Testing the largest local energy for a sech-type well in three-dimensional hyperbolic space

(a) A particle in three-dimensional hyperbolic space of curvature −1 has H = −∇² + V with V = −10 sech²r + sech⁴r − 60 sech⁶r (ħ²/2m = 1), where r is the distance from a fixed point. E₀ is its lowest energy. The ground state has no node, so work among radial states. Here ∇²ψ = ψ″ + 2ψ′ coth r, with weight sinh²r. Put y = sech²r ∈ (0, 1], so that y′ = −2y tanh r, tanh²r = 1 − y and V = −10y + y² − 60y³. Let φ > 0 have −φ′/φ = W, where W = (3/2 − 2y) tanh r. Prove or refute the claim E₀ ≤ sup Hφ/φ.
(b) As in (a), with V = −10 sech²r + 10 sech⁴r − 60 sech⁶r (which becomes −10y + 10y² − 60y³).
(c) As in (a), with V = −10 sech²r + 16 sech⁴r − 60 sech⁶r (which becomes −10y + 16y² − 60y³) and W = (−4 − 4y) tanh r.

Bounds are rounded outwards (lower ones down, upper ones up). Gaps and percentages come from the rounded numbers as printed.

(a) The local energy is U = Hφ/φ = V + div W − W², where div W = W′ + 2W coth r. Here
  div W = 3 + 3y/2 − 6y² and W² = 9/4 − 33y/4 + 10y² − 4y³
  U = 3/4 − y/4 − 15y² − 56y³
  3/4 − U = y/4 + 15y² + 56y³ ≥ 0
so sup U ≤ 3/4 = 0.75. As W → 3/2 as r → ∞, φ is normalizable and its energy is an average of U, and the claim is true.

The other half of Barta's inequality, E₀ ≥ inf U, holds for any other W too, and needs no decay. With W = ay tanh r, U = −10y + (−a² + 3a + 1)y² + (a² − 60)y³, and inf U is largest near a = 12.2. For W = 12y tanh r,
  div W = 36y² and W² = 144y² − 144y³
  U = −10y − 107y² + 84y³
  U + 689/20 = 689/20 − 10y − 107y² + 84y³ = (y − 9/10)²(81/10 + 84y) + (361/10)(y − 167/190)² ≥ 0
so E₀ ≥ −689/20 = −34.45.

Upper bound. The state ψ = (sech r)^a has ⟨yⁿ⁺¹⟩/⟨yⁿ⟩ = 2(a + n − 1)/(2a + 2n + 1), and kinetic energy 3a²/(2a + 1). So ⟨H⟩ = 3a²/(2a + 1) − 20(a − 1)/(2a + 1) + 4a(a − 1)/((2a + 1)(2a + 3)) − 480a(a + 1)(a − 1)/((2a + 1)(2a + 3)(2a + 5)), which has a minimum near a = 10.8, and a = 11 gives E₀ ≤ 363/23 − 200/23 + 88/115 − 2816/69 = −11371/345 < −32.959.

So −34.450 ≤ E₀ ≤ −32.959, a gap of 4.4% of the binding energy (34.0 below the continuum at 1). Numerically (uncertified) E₀ ≈ −33.0230. On the same scale the lower bound misses it by 4.2%, and the upper bounds 0.750 and −32.959 by 99% and 0.19%.

(b) Here
  div W = 3 + 3y/2 − 6y² and W² = 9/4 − 33y/4 + 10y² − 4y³
  U = 3/4 − y/4 − 6y² − 56y³
  3/4 − U = y/4 + 6y² + 56y³ ≥ 0
so sup U ≤ 3/4 = 0.75. As W → 3/2 as r → ∞, φ is normalizable and its energy is an average of U, and the claim is true.

With W = (a + by + ky²) tanh r, U = 2a − a² + (a² − 2ab + a − 10)y + (2ab − 2ak − b² + 3b − 2k + 10)y² + (2ak + b² − 2bk + 5k − 60)y³ + (2bk − k²)y⁴ + k²y⁵, and inf U is largest near a = 5.79, b = 4.42 and k = 1.04. For W = (29/5 + 22y/5 + 21y²/20) tanh r,
  div W = 58/5 + 29y/5 + 111y²/10 + 21y³/4 and W² = 841/25 + 87y/5 − 39y²/2 − 223y³/10 − 651y⁴/80 − 441y⁵/400
  U = −551/25 − 108y/5 + 203y²/5 − 649y³/20 + 651y⁴/80 + 441y⁵/400
  U + 26261/1000 = (y − 11/12)²[(441/400)y(y − 1/2)² + (9009/800)(y − 2/3)² + (43/3200 − 81y/6400)] + (3163/768000 − 229y/61440) ≥ 0
so E₀ ≥ −26261/1000 = −26.261.

Upper bound. The state ψ = (sech r)^a has ⟨yⁿ⁺¹⟩/⟨yⁿ⟩ = 2(a + n − 1)/(2a + 2n + 1), and kinetic energy 3a²/(2a + 1). So ⟨H⟩ = 3a²/(2a + 1) − 20(a − 1)/(2a + 1) + 40a(a − 1)/((2a + 1)(2a + 3)) − 480a(a + 1)(a − 1)/((2a + 1)(2a + 3)(2a + 5)), which has a minimum near a = 9.96, and a = 10 gives E₀ ≤ 100/7 − 60/7 + 1200/161 − 6336/161 = −4216/161 < −26.186.

So −26.261 ≤ E₀ ≤ −26.186, a gap of 0.27% of the binding energy (27.3 below the continuum at 1). Numerically (uncertified) E₀ ≈ −26.2555. On the same scale the lower bound misses it by 0.020%, and the upper bounds 0.750 and −26.186 by 99% and 0.25%.

(c) Here
  div W = −8 − 4y − 12y² and W² = 16 + 16y − 16y² − 16y³
  U = −24 − 30y + 20y² − 44y³
  −24 − U = 30y − 20y² + 44y³ = 44y(y − 5/22)² + 305y/11 ≥ 0
so sup U ≤ −24. That would bound E₀ if φ were a trial state, but it is not normalizable.

With W = ay tanh r, U = −10y + (−a² + 3a + 16)y² + (a² − 60)y³, and inf U is largest near a = 10.9. For W = 11y tanh r,
  div W = 33y² and W² = 121y² − 121y³
  U = −10y − 72y² + 61y³
  U + 185/8 = 185/8 − 10y − 72y² + 61y³ = (y − 5/6)²(643/96 + 61y) + (735/32)(y − 113/126)² ≥ 0
so E₀ ≥ −185/8 > −23.13. That exceeds −24, so the claim is false.

Upper bound. The state ψ = (sech r)^a has ⟨yⁿ⁺¹⟩/⟨yⁿ⟩ = 2(a + n − 1)/(2a + 2n + 1), and kinetic energy 3a²/(2a + 1). So ⟨H⟩ = 3a²/(2a + 1) − 20(a − 1)/(2a + 1) + 64a(a − 1)/((2a + 1)(2a + 3)) − 480a(a + 1)(a − 1)/((2a + 1)(2a + 3)(2a + 5)), which has a minimum near a = 9.37, and a = 10 gives E₀ ≤ 100/7 − 60/7 + 1920/161 − 6336/161 = −152/7 < −21.71.

So −23.13 ≤ E₀ ≤ −21.71, a gap of 6.2% of the binding energy (22.8 below the continuum at 1). Numerically (uncertified) E₀ ≈ −21.837. On the same scale the lower bound misses it by 5.7%, and the upper by 0.56%.